Lower bounds from smaller clusters, for charges (−1, −2, −1, +3) of masses (10, 10, 2, 1)

Four point charges move in continuous three-dimensional space, with H = Σ pᵢ²/2mᵢ + Σᵢ<ⱼ qᵢqⱼ/rᵢⱼ and ħ = 1. Particles 1 to 4 have charges −1, −2, −1, +3 and masses 10, 10, 2, 1. E is the bottom of the spectrum, at zero total momentum. Labels such as 14 name groups of particles. Bound E by splitting H.

Bounds are rounded outwards (lower ones down, upper ones up). Gaps, and percentages of them, come from the printed numbers.

If H is split into pieces, E is at least the sum of their ground energies. An attraction −g/r with kinetic energy νk²/2, where the momentum k is conjugate to the separation, has the ground energy −g²/(2ν). An isolated pair has ν = 1/mᵢ + 1/mⱼ:
attracting pairs | g | ν | energy alone
14 | 3 | 1.1 | −45/11
24 | 6 | 1.1 | −16.36
34 | 3 | 1.5 | −3

Drop the repulsions (12, 13, 23) and divide each particle's kinetic energy equally among its attractions. Rounded down, the pairs get ν₁₄ = ν₂₄ = 13/30; ν₃₄ = 5/6, so E ≥ −½[9/(13/30) + 36/(13/30) + 9/(5/6)] ≥ −57.324. Better, particle 4 gives 0.3 to 14 and 0.7 to 24. Then ν₁₄ = 0.4; ν₂₄ = 0.8; ν₃₄ = 0.5, and E ≥ −½[9/0.4 + 36/0.8 + 9/0.5] = −42.750.

At zero total momentum p₁ can be eliminated, and any combination Σcₙpₙ with cⱼ − cᵢ = 1 (and c₁ = 0) is conjugate to the separation of i and j. A semidefinite program picks
k₁₄ = 0.494p₂ + 0.441p₃ + p₄, ν₁₄ = 0.552
k₂₄ = −0.265p₂ + 0.014p₃ + 0.735p₄, ν₂₄ = 0.917
k₃₄ = 0.027p₂ − 0.761p₃ + 0.239p₄, ν₃₄ = 0.846
To three decimals, Σνk² is 0.2p₂² + 0.597p₃² + 1.096p₄² + 0.199p₂·p₃ + 0.199p₂·p₄ + 0.198p₃·p₄, and twice the kinetic energy is 0.2p₂² + 0.6p₃² + 1.1p₄² + 0.2p₂·p₃ + 0.2p₂·p₄ + 0.2p₃·p₄. Unrounded, the latter minus the former is positive semidefinite. So E ≥ −½[9/0.552 + 36/0.917 + 9/0.846] ≥ −33.101.

A triple can also keep part of a repulsion. Each takes a positive part of the kinetic form, which fixes its three ν (rounded here, with their shares of the isolated values; the rest of each is spent in triples that lack that pair). Its energy is at least inf (hφ)/φ for its Hamiltonian h and any φ > 0 (Barta). Here log φ is a polynomial of 255 terms in compactified distances, and Bernstein expansions verify the infimum. With optimized shares:
124: potential −2.37/r₁₄ − 4.8/r₂₄ + 2/r₁₂, with ν₁₄ = 0.8053 (73%), ν₂₄ = 0.8758 (80%), ν₁₂ = 0.0706 (35%). Its pair 24 alone would have −13.15, and the triple is above −13.8689.
134: potential −0.63/r₁₄ − 1.02/r₃₄ + 1/r₁₃, with ν₁₄ = 0.1875 (17%), ν₃₄ = 0.4912 (33%), ν₁₃ = 0.2560 (43%). Its pair 34 alone would have −1.059, and the triple is above −1.0669.
234: potential −1.2/r₂₄ − 1.98/r₃₄ + 2/r₂₃, with ν₂₄ = 0.2140 (19%), ν₃₄ = 0.5827 (39%), ν₂₃ = 0.1265 (21%). Its pair 24 alone would have −3.364, and the triple is above −3.3913.
So E ≥ −13.8689 − 1.0669 − 3.3913 ≥ −18.328.

From above, 200 correlated Gaussians give E ≤ −17.987, in ball arithmetic. Relative to that energy:
pieces | E ≥ | gap | seconds
pairs, equal shares | −57.324 | 219% | –
pairs, tuned shares | −42.750 | 138% | –
pairs, mixed momenta | −33.101 | 84% | 0.02
triples | −18.328 | 1.9% | 80
Thus −18.328 ≤ E ≤ −17.987, from the row for triples. Triples close 98% of the gap that pairs leave.

The rest is uncertified. The triples' own trial energies add up to −18.239, so up to about 26% of their gap comes from bounding them, and the rest from the splitting. With the repulsions dropped, the best triples would give about −31.9. In the Gaussian state the repulsion is 4.90 (12), 0.0159 (13) and 0.0318 (23), or 33% of the pairs' gap of 15.114. Each triple's mean in that state exceeds its bound. The last column is the loss, relative to |E|, of the best splitting without that triple and its copies.
triple | mean | excess, over all copies | loss without it
124 | −13.7658 | 0.1031 | 47%
134 | −0.9187 | 0.1482 | 4.4%
234 | −3.3034 | 0.0879 | 22%

The relaxations' optimal ⟨1/r⟩, beside the Gaussian state's:
pairs | coupling | pairs' optimum | triples' optimum | Gaussians
12 | +2 | dropped | 2.3 | 2.45
13 | +1 | dropped | 0.076 | 0.0159
14 | −3 | 5.43 | 2.6 | 2.66
23 | +2 | dropped | 0.44 | 0.0159
24 | −6 | 6.54 | 5.4 | 5.48
34 | −3 | 3.55 | 0.55 | 0.0159